Frustrating spins 1/2 and 1 on a centred octahedron

Sites 1, 2, 3, 5, 6, 7 have spin s = 1; site 4 has spin s = 1/2. H = Σ J Sᵢ·Sⱼ over 18 bonds:
J = 1 on 1–4, 1–7, 2–7, 3–4, 3–7, 4–5, 4–6, 5–7, 6–7
J = −1 on 1–2, 2–3, 2–5, 2–6
J = x on 1–3, 1–5, 3–6, 4–7, 5–6
As x rises from 0, bound the first point x* at which the ground state's total spin changes.

Bounds are rounded outwards (lower ones down, upper ones up), and the intercepts and slopes of the states' lines are rounded up. Percentages come from the printed bounds.

Write H = A + xB. For x ≤ 0, Lieb–Mattis applies to the sublattices {1,2,3,5,6} and {4,7}, of spins 5×1 = 5 and 1/2 + 1 = 3/2, so S = 7/2. Let E be the lowest energy with S = 7/2, and F that of the other 6 sectors. Certified diagonalization (<0.1 s) gives, at x = 0:
S | multiplets | energy ≥ | slope ⟨B⟩ ≤
1/2 | 51 | −4.822 | −4.519
3/2 | 76 | −7.395 | −2.510
5/2 | 69 | −9.926 | 0.494
7/2 | 44 | −12.443 | 4.496
9/2 | 20 | −8.416 | 4.301
11/2 | 6 | −3.227 | 4.394
13/2 | 1 | 2.999 | 4.501

Split B into solvable pieces, with S(…) summing spins:
  S(1,6)·S(3,5) ≥ −2×(2 + 1) = −6
  S₄·S₇ ≥ −(1/2)×(1 + 1) = −1
So B ≥ −6 − 1 = −7. By Weyl, F ≥ −9.926 − 7x while E's state at x = 0 gives E ≤ −12.442 + 4.496x, so x* ≥ 2.516/11.496 ≥ 0.218.

E and F are concave, so they lie above their chords and below their states' lines ⟨A⟩ + x⟨B⟩. The spin holds while one of E's lines is under F's chords, and has changed once one of F's lines is under E's chords. A coarse scan first finds the spin changed at x = 1, so start there.
x = 1: E ≥ −7.948 with line −12.441 + 4.495x, and F ≥ −9.908 (S = 3/2) with line −7.39 − 2.516x.
  −12.442 + 4.496x minus F's chord is −2.516 at 0 and 1.962 at 1, so x* ≥ 1×2.516/4.478 ≥ 0.561.
  S = 5/2's line from x = 0, −9.925 + 0.494x, minus E's chord is 2.518 at 0 and −1.483 at 1, so x* ≤ 1×2.518/4.001 ≤ 0.630.
x = 0.6: E ≥ −9.745 with line −12.442 + 4.496x, and F ≥ −9.63 (S = 5/2) with line −9.924 + 0.493x.
  [0, 0.6] is safe: at worst, at 0.6, −9.744 < −9.630.
  −12.442 + 4.496x minus F's chord is −0.1144 at 0.6 and 1.962 at 1, so x* ≥ 0.6 + 0.4×0.1144/2.0764 ≥ 0.6220.
  S = 5/2's line from x = 0, −9.925 + 0.494x, minus E's chord is 0.1164 at 0.6 and −1.483 at 1, so x* ≤ 0.6 + 0.4×0.1164/1.5994 ≤ 0.6292.
x = 0.633: E ≥ −9.5967 with line −12.4419 + 4.4951x, and F ≥ −9.6132 (S = 5/2) with line −9.9247 + 0.4923x.
  −12.4419 + 4.4951x minus F's chord is −0.11484 at 0.6 and 0.0166983 at 0.633, so x* ≥ 0.6 + 0.033×0.11484/0.1315383 ≥ 0.6288.
  −9.9247 + 0.4923x minus E's chord is 0.11568 at 0.6 and −0.0163741 at 0.633, so x* ≤ 0.6 + 0.033×0.11568/0.1320541 ≤ 0.6290.

So 0.6288 ≤ x* ≤ 0.6290. The width is 0.032% of the lower end, and Weyl's bound reached 35% of that end. To first order in x, S = 5/2 would cross at (−9.926 + 12.443)/(4.496 − 0.494) ≈ 0.629. Classical spins start to cant near 0.625. Further diagonalization finds a ground state with S = 5/2 at x = 0.631; S = 3/2 at x = 1; S = 1/2 at x = 1.5, 2, 3, 5 and 10.